An electron in an island with two mirror planes and 9 facets

In nm, the crystal is cut out by z ≥ 0, y ≤ 3, x + y + z ≤ 8 and y + 2z ≤ 14, with their images under sign changes of x and y. Bound the lowest eigenvalue λ of the continuum −∇² with hard walls, and the confinement energy 38.1λ/m meV for an effective mass of m = 0.13 electron masses.

Bounds are rounded outwards (lower ones down, upper ones up). Gaps, percentages and energies in meV come from the printed bounds.

facet | copies | corners | area | distance from (0, 0, 3) | copies×area/distance
z = 0 | 1 | (−5, −3, 0), (5, −3, 0), (8, 0, 0), (5, 3, 0), (−5, 3, 0), (−8, 0, 0) | 78 | 3 | 26
y = 3 | 2 | (−5, 3, 0), (0, 3, 5), (5, 3, 0) | 25 | 3 | 50/3
x + y + z = 8 | 4 | (8, 0, 0), (5, 3, 0), (0, 3, 5), (0, 2, 6), (1, 0, 7) | 37√3/2 | 5√3/3 | 222/5
y + 2z = 14 | 2 | (−1, 0, 7), (1, 0, 7), (0, 2, 6) | √5 | 8√5/5 | 5/4

The volume is 78 + 50 + 370/3 + 16/3 = 770/3, and a ball of that volume has a lower level (Faber–Krahn), so λ ≥ 0.6350. A trial state that is constant on scaled copies of the surface gives λ ≤ π²Σ(area/distance)/(3×volume) ≈ π²×88.317/(3×256.67), at most 1.133.

The section at height z has the area S = 78 − 12z for 0 ≤ z ≤ 5, 128 − 32z + 2z² for 5 ≤ z ≤ 6 and 56 − 8z for 6 ≤ z ≤ 7. By Faber–Krahn in the plane it costs at least V = (2.4048255…)²π/S, so the lowest level of −f″ + Vf is a lower bound. With each slab's least V, integrate −f″ + Vf = 0.688f downwards from f(7) = 0:

down to z | largest S | V ≥ | −f′/f
6.8 | 1.600 | 11.3 | 5.69
6.4 | 4.800 | 3.78 | 2.28
6 | 8.000 | 2.27 | 1.56
5.6 | 11.52 | 1.57 | 1.19
5.2 | 15.68 | 1.15 | 0.934
4.8 | 20.40 | 0.890 | 0.740
4.4 | 25.20 | 0.720 | 0.581
4 | 30.00 | 0.605 | 0.444
3.6 | 34.80 | 0.522 | 0.320
3.2 | 39.60 | 0.458 | 0.201
2.8 | 44.40 | 0.409 | 0.081
2.4 | 49.20 | 0.369 | −0.047
2 | 54.00 | 0.336 | −0.195
1.6 | 58.80 | 0.308 | −0.380
1.2 | 63.60 | 0.285 | −0.645
0.8 | 68.40 | 0.265 | −1.11
0.4 | 73.20 | 0.248 | −2.37
0 | 78.00 | 0.232 | −93

With no node, λ ≥ 0.688. Among states even under x → −x and y → −y, Liu's Crouzeix–Raviart bound (9783 faces) puts the first two levels above 0.744 and 1.38. Given the second, Lehmann–Goerisch turns each Ritz upper bound into a lower one, here with polynomials on 59 tetrahedra:

degree | functions | lower | upper | gap/upper | time
2 | 75 | 0.784 | 0.842 | 6.9% | 20 ms
3 | 257 | 0.8152 | 0.8172 | 0.24% | 40 ms
4 | 614 | 0.81623 | 0.81652 | 0.036% | 90 ms
6 | 2089 | 0.816395 | 0.816433 | 0.0047% | 0.4 s

With 0.816395 ≤ λ ≤ 0.816433, the energy is 239.266 to 239.278 meV, of which Faber–Krahn proves 78% and the slices 84%. The lowest level that is odd under x → −x lies in [1.34056, 1.34123], by the same method, so it is 153.60 to 153.82 meV higher. The lowest level that is odd under y → −y lies in [1.7390, 1.7431], by the same method, so it is 270.3 to 271.6 meV higher.